Testing second-order perturbation theory for a three-term power-law potential in two dimensions

(a) A particle in two dimensions has H = −∇² + V with V = r²/2 + r/5 − 6/r (ħ²/2m = 1). E₀ is its lowest energy with angular momentum ℓ = 1. Let C be the energy through second order in P = r²/2 + r/5. First order is too high and the second-order term is negative, which suggests E₀ ≥ C. Prove or refute this.
(b) As in (a), with V = r² + r/5 − 6/r and P = r² + r/5.

Bounds are rounded outwards (lower ones down, upper ones up), and in the proof C is rounded towards E₀. Gaps and percentages come from the rounded numbers as printed.

(a) Writing ψ = re^(iθ)f(r) makes f a radial function in 4 dimensions, with ∇²f = f″ + 3f′/r and weight r³.

Without P the state is φ = e^(−2r), at energy −4. Averaging over the normalized φ², ⟨rⁿ⁺¹⟩/⟨rⁿ⟩ = (n + 4)/4, so ⟨r⟩ = 1, ⟨r²⟩ = 5/4, ⟨r³⟩ = 15/8, ⟨r⁴⟩ = 105/32 and ⟨r⁵⟩ = 105/16. Then the first order is ⟨r²/2 + r/5⟩ = 5/8 + 1/5 = 33/40. The correction gφ solves −∇²g + 4g′ = −r²/2 − r/5 + 33/40, and matching powers gives g = −r³/24 − 33r²/320. The second order is
  ⟨g(P − 33/40)⟩ = ⟨−r⁵/48 − 23r⁴/384 + 11r³/800 + 1089r²/12800⟩ = −35/256 − 805/4096 + 33/1280 + 1089/10240 = −4119/20480
so C = −4 + 33/40 − 4119/20480 < −3.376.

For real W(r), integrating ‖f′ + Wf‖² by parts gives H = A†A + U, with A = d/dr + W and U = V + div W − W², where div W = W′ + 3W/r (it is enough to treat f that vanish near r = 0). As A†A ≥ 0, E₀ ≥ inf U, and a number lies under U if the difference can be written with no negative term. With W = br + a, U = (1/2 − b²)r² + (1/5 − 2ab)r + 4b − a² + (3a − 6)/r, and inf U is largest near a = 2.00 and b = 0.248. For W = r/4 + 2,
  div W = 1 + 6/r and W² = r²/16 + r + 4
  U = 7r²/16 − 4r/5 − 3
  U + 589/175 = 7r²/16 − 4r/5 + 64/175 = (7/16)(r − 32/35)² ≥ 0
so E₀ ≥ −589/175 > −3.366. That exceeds C, so the claim is true here.

Upper bound. The mean energy of any trial state is at least E₀. The state f = e^(−ar) has ⟨rⁿ⁺¹⟩/⟨rⁿ⟩ = (n + 4)/(2a), and kinetic energy a². So ⟨H⟩ = a² + 5/(2a²) + 2/(5a) − 4a, which has a minimum near a = 2.26, and a = 7/3 gives E₀ ≤ 49/9 + 45/98 + 6/35 − 28/3 = −14369/4410 < −3.258.

So −3.366 ≤ E₀ ≤ −3.258, a gap of 2.2% of the kinetic energy (5.02). Numerically (uncertified) E₀ ≈ −3.2915. On the same scale the lower bound misses it by 1.5%, and the upper by 0.67%. C ≈ −3.3761 lies below the numerical E₀ by 1.7% of that scale.

(b) Without P the state is φ = e^(−2r), at energy −4. Averaging over the normalized φ², ⟨rⁿ⁺¹⟩/⟨rⁿ⟩ = (n + 4)/4, so ⟨r⟩ = 1, ⟨r²⟩ = 5/4, ⟨r³⟩ = 15/8, ⟨r⁴⟩ = 105/32 and ⟨r⁵⟩ = 105/16. Then the first order is ⟨r² + r/5⟩ = 5/4 + 1/5 = 29/20. The correction gφ solves −∇²g + 4g′ = −r² − r/5 + 29/20, and matching powers gives g = −r³/12 − 29r²/160. The second order is
  ⟨g(P − 29/20)⟩ = ⟨−r⁵/12 − 19r⁴/96 + 203r³/2400 + 841r²/3200⟩ = −35/64 − 665/1024 + 203/1280 + 841/2560 = −3631/5120
so C = −4 + 29/20 − 3631/5120 = −16687/5120 < −3.259.

With W = br + a, U = (1 − b²)r² + (1/5 − 2ab)r + 4b − a² + (3a − 6)/r, and inf U is largest near a = 2.00 and b = 0.406. For W = r/3 + 2,
  div W = 4/3 + 6/r and W² = r²/9 + 4r/3 + 4
  U = 8r²/9 − 17r/15 − 8/3
  U + 91/30 = 8r²/9 − 17r/15 + 11/30 = (8/9)(r − 51/80)² + 13/2400 ≥ 0
so E₀ ≥ −91/30 > −3.034. That exceeds C, so the claim is true here.

Upper bound. The state f = e^(−ar) has ⟨rⁿ⁺¹⟩/⟨rⁿ⟩ = (n + 4)/(2a), and kinetic energy a². So ⟨H⟩ = a² + 5/a² + 2/(5a) − 4a, which has a minimum near a = 2.40, and a = 5/2 gives E₀ ≤ 25/4 + 4/5 + 4/25 − 10 = −279/100 = −2.79.

A more flexible state does better. Take f = (1 + 4r/3)φ with φ = e^(−3r), so that f′/φ = −4r − 5/3. Averaging over the normalized φ², ⟨rⁿ⁺¹⟩/⟨rⁿ⟩ = (n + 4)/6, so ⟨1/r⟩ = 2, ⟨r⟩ = 2/3, ⟨r²⟩ = 5/9, ⟨r³⟩ = 5/9 and ⟨r⁴⟩ = 35/54. Then
  norm = ⟨16r²/9 + 8r/3 + 1⟩ = 80/81 + 16/9 + 1 = 305/81
  kinetic = ⟨16r² + 40r/3 + 25/9⟩ = 80/9 + 80/9 + 25/9 = 185/9
  potential = ⟨16r⁴/9 + 136r³/45 + 23r²/15 − 157r/15 − 16 − 6/r⟩ = 280/243 + 136/81 + 23/27 − 314/45 − 16 − 12 = −38023/1215
and E₀ ≤ (185/9 − 38023/1215)/(305/81) = −13048/4575 < −2.852.

So −3.034 ≤ E₀ ≤ −2.852, a gap of 3.3% of the kinetic energy (5.60). Numerically (uncertified) E₀ ≈ −2.8638. On the same scale the lower bound misses it by 3.0%, and the upper bounds −2.790 and −2.852 by 1.3% and 0.21%. C ≈ −3.2592 lies below the numerical E₀ by 7.1% of that scale.